Which solvable potential comes closest to a Coulomb-plus-logarithmic potential for strangeonium?

In the continuum in three dimensions, H = −2∇² + V(r), in GeV and GeV⁻¹, for two quarks of mass 0.5, with V(r) = −0.3/r + 0.6 ln r. With n radial nodes, bound the levels (n = 0, ℓ = 4), (n = 3, ℓ = 0), (n = 0, ℓ = 6) and (n = 2, ℓ = 3) by pointwise comparison with solvable potentials. Errors, in brackets, are relative to the kinetic energy.

Bounds are rounded outwards (lower ones down, upper ones up). Errors and the gap come from the printed numbers.

Let U be V plus the centrifugal term. If U − W ≥ c everywhere, min–max puts each level above c plus W's level, and U − W ≤ c puts it below. Each c is proved in interval arithmetic, for rounded parameters. Only some of the forms tried are listed. On each side the last is the best, leaving aside any that barely improves on a simpler one. Errors are measured from the middle of the node count's interval.

For n = 0, ℓ = 4, U = −0.3/r + 0.6 ln r + 40/r², and a validated node count gives 1.83613 < E < 1.83614, with a kinetic energy near 0.312.
- The Coulomb form, W = 2[s(s − 1)/r² − b/r], has the level 2[−b²/(2n + 2s)²]. With s = 5 and b = 3.94: W = 40/r² − 7.88/r and U − W ≥ 2.1218, tightest at r ≈ 13. Adding 2[−(3.94/10)²] ≈ −0.3105 gives E ≥ 1.811 (8.1%).
- The Pöschl–Teller form, W = 2[α²s(s − 1)/sinh²(αr) − α²b(b + 1) sech²(αr)], has the level 2[−α²(b − s − 2n)²] if b > s + 2n. With α = 0.06, s = 4.24 and b = 10.1: W = 0.09891072/sinh²(0.06r) − 0.807192 sech²(0.06r) and U − W ≥ 2.08141, tightest at r ≈ 16. Adding 2[−(0.06·5.86)²] ≈ −0.24725 gives E ≥ 1.8341 (0.65%).
- From below, the search found no gain from moving s away from 5 in the Coulomb form.
- The oscillator form, W = 2[s(s − 1)/r² + b²r²], has the level 2[b(4n + 2s + 1)]. With s = 5 and b = 0.0281: W = 40/r² + 0.00157922r² and U − W ≤ 1.2525, tightest at r ≈ 14. Adding 2[0.0281·11] ≈ 0.6182 gives E ≤ 1.871 (11%).
- The trigonometric Rosen–Morse form, W = 2[s(s − 1)α²/sin²(αr) − bα cot(αr)], has the level 2[−b²/(2n + 2s)² + α²(n + s)²] inside a wall at π/α. With α = 0.054, s = 6.02 and b = 4.68: W = 0.1762453728/sin²(0.054r) − 0.50544 cot(0.054r) and U − W ≤ 1.92803, tightest at r ≈ 9.7 and 16. Adding 2[0.32508² − (4.68/12.04)²] ≈ −0.090828 gives E ≤ 1.8373 (0.37%).
- From above, the search found no gain from moving s away from 5 in the oscillator form.
The gap is 1.0%. This is how far the two best curves lie from U:
r | 7.3 | 10 | 13 | 17 | 22
probability inside r | 2% | 14% | 46% | 83% | 98%
Pöschl–Teller, below | 0.00718 | 0.00049 | 0.00122 | 0.00008 | 0.01022
trigonometric Rosen–Morse, above | 0.00552 | 0.00003 | 0.00046 | 0.00016 | 0.00570

For n = 3, ℓ = 0, U = −0.3/r + 0.6 ln r, and a validated node count gives 1.8880 < E < 1.8881, with a kinetic energy near 0.315.
- Coulomb, with s = 1 and b = 3.18: W = −6.36/r and U − W ≥ 1.9875, tightest at r ≈ 10. Adding 2[−(3.18/8)²] ≈ −0.3160 gives E ≥ 1.671 (69%).
- Pöschl–Teller, with α = 0.11, s = 0.72 and b = 8.05: W = −0.00487872/sinh²(0.11r) − 1.7630305 sech²(0.11r) and U − W ≥ 1.8418, tightest at r ≈ 0.96 and 16. Adding 2[−(0.11·1.33)²] ≈ −0.04281 gives E ≥ 1.798 (29%).
- Oscillator, with s = 1 and b = 0.0203: W = 0.00082418r² and U − W ≤ 1.4536, tightest at r ≈ 19. Adding 2[0.0203·15] ≈ 0.6090 gives E ≤ 2.063 (56%).
- Trigonometric Rosen–Morse, with α = 0.079, s = 1.91 and b = 2.38: W = 0.0216949642/sin²(0.079r) − 0.37604 cot(0.079r) and U − W ≤ 1.7576, tightest at r ≈ 2.2 and 21. Adding 2[0.38789² − (2.38/9.82)²] ≈ 0.18344 gives E ≤ 1.942 (17%).

For n = 0, ℓ = 6, U = −0.3/r + 0.6 ln r + 84/r², and a validated node count gives 2.037693 < E < 2.037694, with a kinetic energy near 0.308.
- Coulomb, with s = 7 and b = 5.48: W = 84/r² − 10.96/r and U − W ≥ 2.3263, tightest at r ≈ 18. Adding 2[−(5.48/14)²] ≈ −0.3064 gives E ≥ 2.019 (6.1%).
- Pöschl–Teller, with α = 0.043, s = 5.96 and b = 14.1: W = 0.1093187968/sinh²(0.043r) − 0.78734118 sech²(0.043r) and U − W ≥ 2.28168, tightest at r ≈ 22. Adding 2[−(0.043·8.14)²] ≈ −0.24503 gives E ≥ 2.0366 (0.36%).
- Oscillator, with s = 7 and b = 0.0203: W = 84/r² + 0.00082418r² and U − W ≤ 1.4536, tightest at r ≈ 19. Adding 2[0.0203·15] ≈ 0.6090 gives E ≤ 2.063 (8.2%).
- Trigonometric Rosen–Morse, with α = 0.039, s = 8.39 and b = 6.46: W = 0.1886103882/sin²(0.039r) − 0.50388 cot(0.039r) and U − W ≤ 2.12056, tightest at r ≈ 22. Adding 2[0.32721² − (6.46/16.78)²] ≈ −0.0822897 gives E ≤ 2.03828 (0.19%).

For n = 2, ℓ = 3, U = −0.3/r + 0.6 ln r + 24/r², and a validated node count gives 2.02824 < E < 2.02825, with a kinetic energy near 0.310.
- Coulomb, with s = 4 and b = 4.7: W = 24/r² − 9.4/r and U − W ≥ 2.2314, tightest at r ≈ 15. Adding 2[−(4.7/12)²] ≈ −0.3068 gives E ≥ 1.924 (34%).
- Pöschl–Teller, with α = 0.052, s = 3.17 and b = 12.9: W = 0.0372010912/sinh²(0.052r) − 0.96970848 sech²(0.052r) and U − W ≥ 2.1942, tightest at r ≈ 24. Adding 2[−(0.052·5.73)²] ≈ −0.1776 gives E ≥ 2.016 (4.0%).
- Oscillator, with s = 4 and b = 0.0179: W = 24/r² + 0.00064082r² and U − W ≤ 1.5309, tightest at r ≈ 22. Adding 2[0.0179·17] ≈ 0.6086 gives E ≤ 2.140 (36%).
- Trigonometric Rosen–Morse, with α = 0.049, s = 5.16 and b = 4.76: W = 0.1030778112/sin²(0.049r) − 0.46648 cot(0.049r) and U − W ≤ 2.00943, tightest at r ≈ 7.0 and 24. Adding 2[0.35084² − (4.76/14.32)²] ≈ 0.02519 gives E ≤ 2.0347 (2.1%).

By these comparisons, the step from (n = 0, ℓ = 4) up to (n = 3, ℓ = 0) is between −0.04 and 0.11, which leaves their order open.